Testing second-order perturbation theory for a hindered plane rotor

(a) A plane rotor has H = −d²/dθ² + V with V = 2 cos θ + 6 cos 2θ, on 2π-periodic functions and in units of its rotational constant. E₀ is its lowest energy among states odd in θ. Let C be the energy through second order in P = V. First order is too high and the second-order term is negative, which suggests E₀ ≥ C. Prove or refute this.
(b) As in (a), with V = 3 cos θ + 6 cos 2θ.

Bounds are rounded outwards (lower ones down, upper ones up), and in the proof C is rounded towards E₀. Gaps and percentages come from the rounded numbers as printed.

(a) Writing ψ = f(θ) sin θ turns H into −∇² + V on f, where ∇²f = f″ + 2f′ cot θ, with weight sin²θ, and V gains the constant 1. With c = cos θ ∈ [−1, 1] and the constant 1 included, V = 12c² + 2c − 5.

Without P = 12c² + 2c − 6 the state is φ = 1, at energy 1. Averaging over the normalized measure, ⟨cⁿ⁺²⟩/⟨cⁿ⟩ = (n + 1)/(n + 4) and odd moments vanish, so ⟨c²⟩ = 1/4 and ⟨c⁴⟩ = 1/8. Then the first order is ⟨12c² + 2c − 6⟩ = 3 − 6 = −3. The correction gφ solves −∇²g = −12c² − 2c + 3, and matching powers gives g = −3c²/2 − 2c/3. The second order is
  ⟨g(P + 3)⟩ = ⟨−18c⁴ − 11c³ + 19c²/6 + 2c⟩ = −9/4 + 19/24 = −35/24
so C = 1 − 3 − 35/24 = −83/24 < −3.458.

For real W(θ), integrating ‖f′ + Wf‖² by parts gives H = A†A + U, with A = d/dθ + W and U = V + div W − W², where div W = W′ + 2W cot θ. As A†A ≥ 0, E₀ ≥ inf U, and a number lies under U if the difference can be written with no negative term. With W = (bc + a) sin θ, U = b²c⁴ + 2abc³ + (a² − b² + 4b + 12)c² + (−2ab + 3a + 2)c − a² − b − 5, and inf U is largest near a = −0.296 and b = −2.14. For W = (−11c/5 − 3/10) sin θ,
  div W = −44c²/5 − 9c/10 + 11/5 and W² = −121c⁴/25 − 33c³/25 + 19c²/4 + 33c/25 + 9/100
  U = 121c⁴/25 + 33c³/25 − 31c²/20 − 11c/50 − 289/100
  U + 611/200 = (c + 1/2)²[(121/25)(c − 4/11)² + 1/50] + c²/10 ≥ 0
so E₀ ≥ −611/200 = −3.055. That exceeds C, so the claim is true here.

Upper bound. The mean energy of any trial state is at least E₀. Take f = 1 − c/2, so that f′ = (1/2) sin θ. Averaging over the normalized measure, ⟨cⁿ⁺²⟩/⟨cⁿ⟩ = (n + 1)/(n + 4) and odd moments vanish, so ⟨c²⟩ = 1/4 and ⟨c⁴⟩ = 1/8. Then
  norm = ⟨c²/4 − c + 1⟩ = 1/16 + 1 = 17/16
  kinetic = ⟨−c²/4 + 1/4⟩ = −1/16 + 1/4 = 3/16
  potential = ⟨3c⁴ − 23c³/2 + 35c²/4 + 7c − 5⟩ = 3/8 + 35/16 − 5 = −39/16
and E₀ ≤ (3/16 − 39/16)/(17/16) = −36/17 < −2.117.

A more flexible state does better. Take f = 1 − c/8 − 3c²/4, so that f′ = (3c/2 + 1/8) sin θ. With ⟨c⁶⟩ = 5/64 as well,
  norm = ⟨9c⁴/16 + 3c³/16 − 95c²/64 − c/4 + 1⟩ = 9/128 − 95/256 + 1 = 179/256
  kinetic = ⟨−9c⁴/4 − 3c³/8 + 143c²/64 + 3c/8 + 1/64⟩ = −9/32 + 143/256 + 1/64 = 75/256
  potential = ⟨27c⁶/4 + 27c⁵/8 − 81c⁴/4 − 221c³/32 + 1211c²/64 + 13c/4 − 5⟩ = 135/256 − 81/32 + 1211/256 − 5 = −291/128
and E₀ ≤ (75/256 − 291/128)/(179/256) = −507/179 < −2.832.

So −3.055 ≤ E₀ ≤ −2.832, a gap of 6.9% of the height above the bottom of the well (3.21). Numerically (uncertified) E₀ ≈ −2.8774. On the same scale the lower bound misses it by 5.5%, and the upper bounds −2.117 and −2.832 by 24% and 1.4%. C ≈ −3.4583 lies below the numerical E₀ by 18% of that scale.

(b) With c = cos θ ∈ [−1, 1] and the constant 1 included, V = 12c² + 3c − 5.

Without P = 12c² + 3c − 6 the state is φ = 1, at energy 1. Averaging over the normalized measure, ⟨cⁿ⁺²⟩/⟨cⁿ⟩ = (n + 1)/(n + 4) and odd moments vanish, so ⟨c²⟩ = 1/4 and ⟨c⁴⟩ = 1/8. Then the first order is ⟨12c² + 3c − 6⟩ = 3 − 6 = −3. The correction gφ solves −∇²g = −12c² − 3c + 3, and matching powers gives g = −3c²/2 − c. The second order is
  ⟨g(P + 3)⟩ = ⟨−18c⁴ − 33c³/2 + 3c²/2 + 3c⟩ = −9/4 + 3/8 = −15/8
so C = 1 − 3 − 15/8 = −31/8 = −3.875.

With W = (bc + a) sin θ, U = b²c⁴ + 2abc³ + (a² − b² + 4b + 12)c² + (−2ab + 3a + 3)c − a² − b − 5, and inf U is largest near a = −0.444 and b = −2.13. For W = (−25c/12 − 5/12) sin θ,
  div W = −25c²/3 − 5c/4 + 25/12 and W² = −625c⁴/144 − 125c³/72 + 25c²/6 + 125c/72 + 25/144
  U = 625c⁴/144 + 125c³/72 − c²/2 + c/72 − 445/144
  U + 16/5 = (625/144)(c² + c/5 − 1/10)² + (7/36)(c + 27/56)² + 1703/80640 ≥ 0
so E₀ ≥ −16/5 = −3.2. That exceeds C, so the claim is true here.

Upper bound. Take f = 1 − c/2, so that f′ = (1/2) sin θ. Averaging over the normalized measure, ⟨cⁿ⁺²⟩/⟨cⁿ⟩ = (n + 1)/(n + 4) and odd moments vanish, so ⟨c²⟩ = 1/4 and ⟨c⁴⟩ = 1/8. Then
  norm = ⟨c²/4 − c + 1⟩ = 1/16 + 1 = 17/16
  kinetic = ⟨−c²/4 + 1/4⟩ = −1/16 + 1/4 = 3/16
  potential = ⟨3c⁴ − 45c³/4 + 31c²/4 + 8c − 5⟩ = 3/8 + 31/16 − 5 = −43/16
and E₀ ≤ (3/16 − 43/16)/(17/16) = −40/17 < −2.352.

A more flexible state does better. Take f = 1 − c/3 − 2c²/3, so that f′ = (4c/3 + 1/3) sin θ. With ⟨c⁶⟩ = 5/64 as well,
  norm = ⟨4c⁴/9 + 4c³/9 − 11c²/9 − 2c/3 + 1⟩ = 1/18 − 11/36 + 1 = 3/4
  kinetic = ⟨−16c⁴/9 − 8c³/9 + 5c²/3 + 8c/9 + 1/9⟩ = −2/9 + 5/12 + 1/9 = 11/36
  potential = ⟨16c⁶/3 + 20c⁵/3 − 140c⁴/9 − 125c³/9 + 145c²/9 + 19c/3 − 5⟩ = 5/12 − 35/18 + 145/36 − 5 = −5/2
and E₀ ≤ (11/36 − 5/2)/(3/4) = −79/27 < −2.925.

So −3.200 ≤ E₀ ≤ −2.925, a gap of 8.6% of the height above the bottom of the well (3.20). Numerically (uncertified) E₀ ≈ −2.9918. On the same scale the lower bound misses it by 6.5%, and the upper bounds −2.352 and −2.925 by 20% and 2.1%. C = −3.875 lies below the numerical E₀ by 28% of that scale.